CH₃ torsion in nitrosomethane: the A–E splitting

The CH₃ group of nitrosomethane (SMILES CN=O) turns about its C–N bond. In cm⁻¹, on 2π-periodic functions,

H = −7.7 d²/dφ² + V, V = 396(1 − cos 3φ)/2 − 16(1 − cos 6φ)/2.

V was fitted to CCSD(T)/def2-TZVPP energies along a relaxed scan, and F = 7.7 comes from the reduced moment of inertia; the rounded numbers define H.

H mixes the waves exp(imφ) only within a class of m modulo 3. Let E_A and E_E be the lowest levels for m ≡ 0 and m ≡ 1, and bound δ = E_E − E_A. All claims are about this model, not about experiment.

Bounds, including derived ones, are rounded outwards (lower ones down, upper ones up). Widths, ratios and the difference of two Ritz values come from the printed numbers.

With c = cos 3φ, V = 182 − 198c + 16c² ≥ 0. The positive function exp(bc) has local energy Hψ/ψ = V + 69.3(bc − b²(1 − c²)). At b = 1 that is 112.7 − 128.7c + 85.3c², least at c = 0.754, so by Barta's inequality both levels are at least 64.15.

In plane waves the diagonal is 7.7m² + 190, and m is coupled to m ± 3 by −99 and to m ± 6 by 4. For E_E keep the 3 waves m = −2, 1, 4, whose diagonal entries are 220.8, 197.7, 313.2. The lowest eigenvector of this block is about (0.551, 0.769, 0.324), and gives E_E ≤ 85.1.

Since V ≥ 0 and E_E ≤ 85.1, on the omitted waves H − E_E is at least the diagonal matrix 7.7m² − 85.1, which is 107.4 at m = −5, 292.2 at m = 7, 407.7 at m = −8 and 684.9 at m = 10, and larger beyond. Eliminating them (a Schur complement) therefore takes at most Σₘ H_am H_mb/(7.7m² − 85.1) from the block, as a matrix in a and b. The corners lose 99²/107.4 + 4²/407.7 = 91.296 at m = −2 and 99²/292.2 + 4²/684.9 = 33.565 at m = 4; the off-diagonal entries beside them lose −3.69 and −1.36, and the diagonal loses 0.204 at m = 1. With 48.2 subtracted from its diagonal, the lowered block has the positive pivots 81.30, 37.56, 1.2. So E_E ≥ 48.2.

Keeping more waves of least |m| in each class gives:

waves | E_A | E_E | δ | width/final δ | time
1 | ≤ 190.0 | ≤ 197.8 | no bound | – | 1 ms
3 | [63.8, 82.0] | [48.2, 85.1] | [−34, 22] | 650 | 6 ms
5 | [73.18, 73.48] | [73.13, 73.80] | [−0.35, 0.62] | 11 | 20 ms
7 | [73.2638, 73.2650] | [73.3496, 73.3541] | [0.0846, 0.0903] | 0.066 | 20 ms
9 | [73.26403210, 73.26403234] | [73.3504167, 73.3504207] | [0.0863843, 0.0863886] | 5.0×10⁻⁵ | 40 ms

With 1 wave the omitted floor, 69.3 at |m| = 3, is not above the rounded upper bound 190, so E_A has no Schur bound. Barta's bound misses E_A by 9.1, or 110 times δ, and the Schur bound overtakes it with 5 waves. The two levels' brackets separate with 7 waves. The difference of two Ritz values is no bound: with 5 waves it is 0.32. For nitrosomethane the splitting is 2.5897 to 2.5899 GHz, 0.0112 of the free rotor's value 7.7 cm⁻¹.

Changing one thing at a time:

change | waves | E_A | δ | lower end/0.0863843
CD₃ (F = 5.03) | 11 | [59.732, 59.733] | [0.008660, 0.008661] | 0.100
CT₃ (F = 4.1) | 13 | [54.097, 54.098] | [0.002396, 0.002397] | 0.0277
cos 6φ term dropped | 11 | [78.172, 78.173] | [0.0777706, 0.0777709] | 0.900
coefficient 396 lowered to 340 | 9 | [66.857, 66.858] | [0.1537, 0.1538] | 1.78
coefficient 396 raised to 460 | 11 | [80.004, 80.005] | [0.04634, 0.04635] | 0.536

Without the term in cos 6φ H is Mathieu's operator with q = 396/69.3 ≈ 5.71429. The deep-well formula 415.8·√(2/π)·q^(3/4)·exp(−4√q) gives 0.08628, which is 1.11 times the certified 0.0777706.

Gaps and ratios use the printed bounds unless stated. Intermediate decimals and uncertified values are each rounded from full precision. The final splitting is the row with 9 waves.